Choosing moments to bound the energy of 1,2,4-triazine in the Hubbard model

The molecule is C₃H₃N₃, with the SMILES c1cnncn1. Its six heavy atoms, numbered in that order, have one π orbital each, and the six bonds are 1–2–3–4–5–6 and 1–6. The Hamiltonian is H = −t Σ hᵢⱼ + Σ εᵢnᵢ + U Σ nᵢ↑nᵢ↓, where hᵢⱼ = Σσ (c†ᵢσ cⱼσ + h.c.) hops along a bond. Here t = 1 and U = 4, so energies are in units of t. The site energy εᵢ is −0.5 on nitrogens 3, 4 and 6, and 0 elsewhere.

E₀ is the lowest energy of this finite lattice model with six π electrons. Which of 11 families of constraints raise a lower bound on it most cheaply?

Bounds are rounded outwards (lower ones down, upper ones up, after a tiny safety margin that can shift even round values). Unless stated otherwise, gaps and percentages come from the printed numbers.

The Hückel levels are −2.279, −1.400, −1.115, 0.615, 0.900 and 1.779, so six free electrons close a shell below a gap of 1.730, at a total of −9.59. With the interaction, the best determinant found, which breaks spin symmetry with |n↑ − n↓| up to 0.75, gives E₀ ≤ −4.3557, and a Lanczos vector of spin 0 over 400 determinants gives E₀ ≤ −5.1918. Their difference, 0.8361, serves as the correlation energy.

A ground state makes the matrix ⟨A†B⟩ positive semidefinite for A, B in any list of operators, and has ⟨A†(Σnᵢ − 6)⟩ = 0, so the least ⟨H⟩ under these conditions is a lower bound. The first list has 1, cᵢσ, nᵢ, nᵢ↑nᵢ↓, cᵢ↑cᵢ↓, the spins Sᵢ and their adjoints. Averaging over spin rotations leaves 117 unknown moments, and the bound is −9.5001. No state has the optimal moments found. They make atom 1 empty, single and double with probabilities p₀ = 0.000, p₁ = 1.000 and p₂ = 0.000, for which Cauchy–Schwarz limits √(⟨h₁₂⟩² + ⟨h₁₆⟩²) to √(8p₁)(√p₀ + √p₂) = 0.00, yet they have √(1.333² + 1.333²) = 1.89.

At atom 1 the equations of motion are
  [c₁↑, H] = −c₂↑ − c₆↑ + 4n₁↓c₁↑,
  [n₁↓c₁↑, H] = 4n₁↓c₁↑ − (n₁↓c₂↑ − S⁻₁c₂↓ + c†₂↓c₁↑c₁↓) − (n₁↓c₆↑ − S⁻₁c₆↓ + c†₆↓c₁↑c₁↓).
They suggest some of these 11 candidates, each taken together with adjoints, spin-rotated images and i ↔ j:
- Hubbard operators: nᵢ↓cᵢ↑ on the 6 atoms
- hops: Σσ c†ᵢσ cⱼσ on the 6 bonds
- triplet pairs: cᵢ↑cⱼ↑ on the 6 bonds
- spin-dressed electrons: Sᶻᵢcⱼ↑ + S⁻ᵢcⱼ↓ on the 6 bonds
- charge-dressed electrons: nᵢcⱼ↑ on the 6 bonds
- pair-dressed holes: c†ⱼ↓cᵢ↑cᵢ↓ on the 6 bonds
- spin-3/2 operators: S⁺ᵢcⱼ↓ on the 6 bonds
- assisted hops: Σσ (nᵢ,−σ − ½)c†ᵢσ cⱼσ on the 6 bonds
- distant spin dressings: Sᶻᵢcₖ↑ + S⁻ᵢcₖ↓ on the 6 pairs i, k two bonds apart
- distant charge dressings: nᵢcₖ↑ on the 6 pairs i, k two bonds apart
- three-site operators: the spin-½ parts of c†cc, one factor per atom, on the 6 connected triples

Each round tries every candidate left. The table gives the share of the remaining gap that it closes, and in brackets the moments that it adds. Of those that close at least 2% and a third of the round's largest share, the best per added moment is kept. A row ends when its family is kept. We stop after six rounds. Figures for sets whose bounds aren't printed use unrounded values.

candidate | round 1 | round 2 | round 3 | round 4 | round 5 | round 6
Hubbard operators | 89% (45)
hops | 49% (90) | 0% (78) | <0.1% (78) | 0% (78) | 0.2% (66) | 2% (24)
triplet pairs | 0% (15) | 0% (15) | 0% (15) | 0% (15) | 0% (15) | 0% (0)
spin-dressed electrons | 0% (120) | 53% (150)
charge-dressed electrons | 63% (120) | 25% (150) | 4% (228) | 3% (228) | 5% (282) | 23% (360)
pair-dressed holes | 54% (108) | 9% (144) | 1% (222) | 1% (222) | 3% (276) | 15% (360)
spin-3/2 operators | 0% (90) | 0% (78) | 18% (36)
assisted hops | 49% (252) | 0% (228) | <0.1% (228) | 0% (228) | <0.1% (228) | 0.4% (168)
distant spin dressings | 0% (120) | 16% (138) | 39% (222) | 26% (204)
distant charge dressings | 0% (116) | 3% (134) | 5% (236) | 6% (236) | 4% (278) | 10% (344)
three-site operators | 0% (470) | 19% (596) | 37% (872) | 24% (866) | 29% (1010)

round | added | moments | largest block | seconds for the kept set | E₀ ≥ | gap/correlation energy
1 | Hubbard operators | 162 | 12 | 0.04 | −5.6500 | 55%
2 | spin-dressed electrons | 312 | 24 | 0.1 | −5.4069 | 26%
3 | spin-3/2 operators | 348 | 24 | 0.1 | −5.3689 | 21%
4 | distant spin dressings | 552 | 36 | 0.4 | −5.3227 | 16%
5 | three-site operators | 1562 | 72 | 5.6 | −5.2853 | 11%
6 | charge-dressed electrons | 1922 | 84 | 8.2 | −5.2642 | 8.7%

The spin-dressed electrons work together with the Hubbard operators: they raise the bound by under 0.001 in round 1, but by 0.2431 in round 2. Once the Hubbard operators are in, the gain from charge-dressed electrons falls from 2.728 to 0.115. Leaving one family out of the final set multiplies its gap by 2.6 (Hubbard operators), 2.4 (spin-dressed electrons), 1.00 (spin-3/2 operators), 1.34 (distant spin dressings), 1.71 (three-site operators) and 1.29 (charge-dressed electrons).

Here are some uncertified moments of the optima found, beside the trial state's. Spin correlations are left out where the energy needn't fix them yet.

moment | round 1 | round 2 | round 6 | trial state
⟨n₁⟩ | 0.977 | 0.972 | 0.975 | 0.972
⟨n₂⟩ | 0.976 | 0.974 | 0.976 | 0.973
⟨n₃⟩ | 1.024 | 1.026 | 1.024 | 1.027
⟨n₄⟩ | 1.023 | 1.028 | 1.026 | 1.028
⟨n₅⟩ | 0.962 | 0.964 | 0.963 | 0.962
⟨n₁↑n₁↓⟩ | 0.084 | 0.090 | 0.095 | 0.098
⟨n₂↑n₂↓⟩ | 0.084 | 0.090 | 0.096 | 0.099
⟨n₃↑n₃↓⟩ | 0.108 | 0.117 | 0.120 | 0.126
⟨n₄↑n₄↓⟩ | 0.108 | 0.118 | 0.120 | 0.127
⟨n₅↑n₅↓⟩ | 0.078 | 0.086 | 0.090 | 0.094
⟨h₁₂⟩ | 1.066 | 1.056 | 1.045 | 1.050
⟨h₁₆⟩ | 1.072 | 1.060 | 1.056 | 1.064
⟨h₂₃⟩ | 1.074 | 1.061 | 1.058 | 1.067
⟨h₃₄⟩ | 1.066 | 1.056 | 1.045 | 1.050
⟨h₄₅⟩ | 1.072 | 1.060 | 1.056 | 1.064
⟨S₁·S₂⟩ | – | −0.372 | −0.329 | −0.321
⟨S₁·S₆⟩ | – | −0.372 | −0.333 | −0.327
⟨S₂·S₃⟩ | – | −0.373 | −0.334 | −0.328
⟨S₃·S₄⟩ | – | −0.372 | −0.329 | −0.321

The mean occupations per one-electron orbital, each rounded on its own, are:

level | round 1 | round 2 | round 6 | trial state
−2.279 | 1.890 | 1.857 | 1.836 | 1.843
−1.400 | 1.720 | 1.730 | 1.736 | 1.740
−1.115 | 1.691 | 1.718 | 1.732 | 1.736
0.615 | 0.309 | 0.282 | 0.268 | 0.264
0.900 | 0.280 | 0.271 | 0.264 | 0.260
1.779 | 0.110 | 0.143 | 0.164 | 0.157

With the multipliers checked in interval arithmetic, the families kept give −5.2642 ≤ E₀ ≤ −5.1918. For other values of U, here is the bracket with the first list and Hubbard operators, and the share of it that one more family closes.

U | 1 | 2 | 8 | 16
E₀ ≤ | −8.168 | −6.959 | −3.552 | −2.561
E₀ ≥ | −8.221 | −7.143 | −4.107 | −2.938
hops | 0% | 0% | 0% | 0%
triplet pairs | 0% | 0% | 0% | 0%
spin-dressed electrons | 57% | 58% | 52% | 56%
charge-dressed electrons | 33% | 30% | 20% | 16%
pair-dressed holes | 13% | 12% | 6% | 2%
spin-3/2 operators | 0% | 0% | 0% | 0%
assisted hops | 0% | 0% | 0% | 0%
distant spin dressings | 16% | 16% | 14% | 9%
distant charge dressings | 7% | 5% | 1% | 0.1%
three-site operators | 22% | 21% | 13% | 6%